Seven quantum particles joined as a network of 12 bonds: bounds from springs

Seven distinguishable particles of mass 1, except that numbers 1 and 2 have mass 4, move in the one-dimensional continuum at zero total momentum. They are bonded along 12, 13, 15, 16, 23, 25, 26, 34, 36, 37, 47, 67, and H = Σpᵢ²/2mᵢ + Σ_bonds v(r), with ħ = 1. Bound the ground-state energy E for v = √r and v = r⁴.

Bounds are rounded outwards (lower ones down, upper ones up), and the constants in their formulas in the safe direction. Percentages come from the printed numbers.

If the kinetic energy is at least Σap², with each p conjugate to its bond, then E is at least the sum of the lowest levels e(a) of ap² + v. The naive split divides each particle's 1/2m equally among its bonds. Any springs kr²/2 on the bonds give a split that wastes nothing: if their ground state has ⟨r²⟩ = (1/2)D on a bond, then a = kD²/2 and p = Σₗ⟨rₗ·r⟩pₗ/⟨r²⟩ (optimized Hall–Post). In the tables D, a and e are rounded down in turn, and sums count each bond of a row. For k = 1 the normal modes' z = ω² solve (4z − 5)(4z⁵ − 67z⁴ + 418z³ − 1196z² + 1536z − 676) = 0, and are 0.896, 1.25, 2.25, 3.03, 4.72, 5.85, so Σω = ΣD ≈ 9.90.
bonds | naive a | D | a
12 | 1/32 + 1/32 = 1/16 | 0.44721 | 0.09999
13, 23 | 1/32 + 1/10 = 21/160 | 0.68588 | 0.23521
15, 25 | 1/32 + 1/4 = 9/32 | 0.85919 | 0.36910
16, 26 | 1/32 + 1/8 = 5/32 | 0.70996 | 0.25202
34 | 1/10 + 1/4 = 7/20 | 1.04730 | 0.54841
36 | 1/10 + 1/8 = 9/40 | 0.86769 | 0.37644
37 | 1/10 + 1/6 = 4/15 | 0.93260 | 0.43487
47 | 1/4 + 1/6 = 5/12 | 1.09707 | 0.60178
67 | 1/8 + 1/6 = 7/24 | 0.99590 | 0.49590

For v = √r, scaling gives e(a) ≥ 1.05961 a^(1/5). The best springs obey k ∝ 1/D^(3/4), solved by iteration (0.07 s) and rounded.
bond | naive e | e at k = 1 | tuned k | D | a | e
12 | 0.608 | 0.66855 | 1 | 0.5070 | 0.1285 | 0.70295
13 (×2) | 0.705 | 0.79329 | 0.68 | 0.8545 | 0.2482 | 0.80187
15 (×2) | 0.822 | 0.86811 | 0.55 | 1.1342 | 0.3537 | 0.86074
16 (×2) | 0.730 | 0.80432 | 0.66 | 0.8873 | 0.2598 | 0.80923
34 | 0.858 | 0.93965 | 0.43 | 1.5658 | 0.5271 | 0.93223
36 | 0.786 | 0.87153 | 0.54 | 1.1495 | 0.3567 | 0.86219
37 | 0.813 | 0.89705 | 0.48 | 1.3413 | 0.4317 | 0.89574
47 | 0.889 | 0.95726 | 0.41 | 1.6795 | 0.5782 | 0.94964
67 | 0.828 | 0.92092 | 0.46 | 1.4212 | 0.4645 | 0.90895
Summing over bonds gives E ≥ 9.296 (naive), 10.18640 (k = 1) and 10.19538 (tuned k). Parabolas α + 1.71 kr²/2 that touch v lie above it, so envelope theory gives Σα + (1/2)Σω ≤ 7.211 + 3.685 × √1.71, and E ≤ 12.030. A Gaussian with variances sD has ⟨H⟩ ≤ 0.92108/s + 10.058 s^(1/4), so E ≤ 10.285 at s = 0.448. Write it as exp(−ρ²/4s). Any function of this hyperradius ρ sees at most −0.61406∇² + 6.6355 √ρ in 6 dimensions, the operator that reproduces those terms, so E ≤ 10.259.
Thus 10.19538 ≤ E ≤ 10.259. Relative to the best upper bound, the three splits fall short by 9.4%, 0.71% and 0.62%, and the envelope misses by 17%. Tuning the springs closes 12% of the gap left at k = 1.

For v = r⁴, scaling gives e(a) ≥ 1.06036 a^(2/3). The best springs obey k ∝ D, solved by iteration (0.07 s) and rounded.
bond | naive e | e at k = 1 | tuned k | D | a | e
12 | 0.1669 | 0.2284 | 0.5 | 0.55048 | 0.07575 | 0.1898
13 (×2) | 0.2738 | 0.4040 | 0.71 | 0.79476 | 0.22423 | 0.3913
15 (×2) | 0.4551 | 0.5456 | 0.85 | 0.94849 | 0.38234 | 0.5585
16 (×2) | 0.3076 | 0.4230 | 0.74 | 0.81700 | 0.24697 | 0.4173
34 | 0.5266 | 0.7104 | 0.97 | 1.07726 | 0.56283 | 0.7228
36 | 0.3922 | 0.5528 | 0.86 | 0.95464 | 0.39187 | 0.5678
37 | 0.4393 | 0.6086 | 0.89 | 0.98380 | 0.43069 | 0.6047
47 | 0.5915 | 0.7558 | 1 | 1.11119 | 0.61737 | 0.7688
67 | 0.4663 | 0.6643 | 0.94 | 1.05047 | 0.51863 | 0.6844
Summing over bonds gives E ≥ 4.6558 (naive), 6.2655 (k = 1) and 6.2725 (tuned k). Parabolas α + 1.7 kr²/2 that touch v lie below it, so envelope theory gives Σα + (1/2)Σω ≥ −1.4730 + 4.5327 × √1.7, and E ≥ 4.4369. A Gaussian with variances sD has ⟨H⟩ ≤ 1.1332/s + 30.236 s², so E ≤ 6.3996 at s = 0.266. Functions of its hyperradius see at most −0.75547∇² + 0.62992 ρ⁴ in 6 dimensions, so E ≤ 6.3485.
Thus 6.2725 ≤ E ≤ 6.3485. Relative to the best upper bound, the three splits fall short by 27%, 1.3% and 1.2%, and the envelope misses by 30%. Tuning the springs closes 8% of the gap left at k = 1.